Random springs in a harmonic face-centred cubic lattice: the zero-point energy

Atoms of mass 1 on the infinite face-centred cubic lattice have one displacement x each. A site has 12 neighbours. A bond costs ½K(x_i − x_j)², with K = 1. Independently, with probability 2/3, each bond has its stiffness multiplied by 1/9.
Bound the quantum ground-state energy per atom, e, with ħ = 1.

Bounds and ranges, including those in percent, are rounded outwards (lower ends down, upper ends up). Gaps and other percentages come from the printed bounds.

Let ξ = 1 or 1/9 be the factor on a bond's stiffness, so that ξ_k = ⟨ξᵏ⟩ = 11/27, 83/243, 731/2187, 6563/19683. With D the force-constant matrix in mass-weighted coordinates, e = ½ tr √D per atom. This is 1.70660 to 1.70663 if every ξ = 1, and 0.56886 to 0.56888 if every ξ = 1/9. It is jointly concave in the ξ's and, as a trace norm, jointly convex in their square roots. By Jensen's inequality, the uniform crystal with ξ = 11/27 gives e ≤ 1.090, and that with ξ = 25/81 = ⟨√ξ⟩² gives e ≥ 0.948. The latter is also the energy of two pure domains, up to rounding.

At most μ₀ = 1 mode per atom can have ω > 0. The moments μ_k = tr Dᵏ per atom are sums over closed walks on the springs. Staying on one has the weight K(1/m_i + 1/m_j), and stepping to another at the same atom ±K/m. Using one bond j times brings a factor ξ_j:
μ₁ = 12ξ₁ = 44/9
μ₂ = 24ξ₂ + 132ξ₁² = 7316/243
μ₃ = 48ξ₃ + 792ξ₁ξ₂ + 1272ξ₁³ = 1392704/6561
μ₄ = 96ξ₄ + 2112ξ₁ξ₃ + 1188ξ₂² + 15720ξ₁²ξ₂ + 10224ξ₁⁴ = 10701596/6561

Now 2e sums ω over the modes, and μ_k sums ω²ᵏ. By Hölder's inequality, e ≤ ½√(μ₀μ₁) ≤ 1.1056 and e ≥ ½√(μ₁³/μ₂) ≥ 0.9850. Polynomials that are nonnegative for ω ≥ 0 and have no odd power beyond ω, summed over the modes, do better:
(ω − 1.5)²(ω − 3)²(ω² + 9ω + 24.75) = ω⁶ − 27ω⁴ + 379.6875ω² − 820.125ω + 501.1875 ≥ 0, so 1640.25e ≤ 501.1875μ₀ + 379.6875μ₁ − 27μ₂ + μ₃, or e ≤ 1.0711.
ω(ω − 2)²(ω − 3)²(31ω³ + 310ω² + 1111ω + 1500) = 31ω⁸ − 842ω⁶ + 8623ω⁴ − 50004ω² + 54000ω ≥ 0, so 108000e ≥ 50004μ₁ − 8623μ₂ + 842μ₃ − 31μ₄, or e ≥ 1.0464.

Such polynomials with n double roots need the moments up to μ_2n, and the best roots are Gauss nodes. The moments are exact, from an expansion in the fluctuations of ξ with the listed number of terms.
n | μ_2n/μ_(2n−1) | terms | e ≥ | e ≤ | gap/upper bound | seconds from n − 1 to n
2 | 7.68 | 877 | 1.0475 | 1.0694 | 2.0% | 0.008
3 | 8.51 | 21265 | 1.0591 | 1.0658 | 0.63% | 0.09
4 | 9.05 | 498370 | 1.06226 | 1.06492 | 0.25% | 3
In all, 1.06226 ≤ e ≤ 1.06492.

The random mixture lies 12.0% to 12.4% above two pure domains. At other probabilities, with n = 3:
probability | μ₁ | μ₂ | e ≥ | e ≤ | excess over domains
0.1 | 164/15 | 88564/675 | 1.6235 | 1.6267 | 1.9% to 2.2%
0.25 | 28/3 | 2644/27 | 1.4940 | 1.4978 | 5.0% to 5.4%
0.5 | 20/3 | 476/9 | 1.2501 | 1.2552 | 9.8% to 10.4%
0.75 | 4 | 188/9 | 0.9518 | 0.9592 | 11.5% to 12.5%
0.9 | 2.4 | 596/75 | 0.7333 | 0.7402 | 7.4% to 8.5%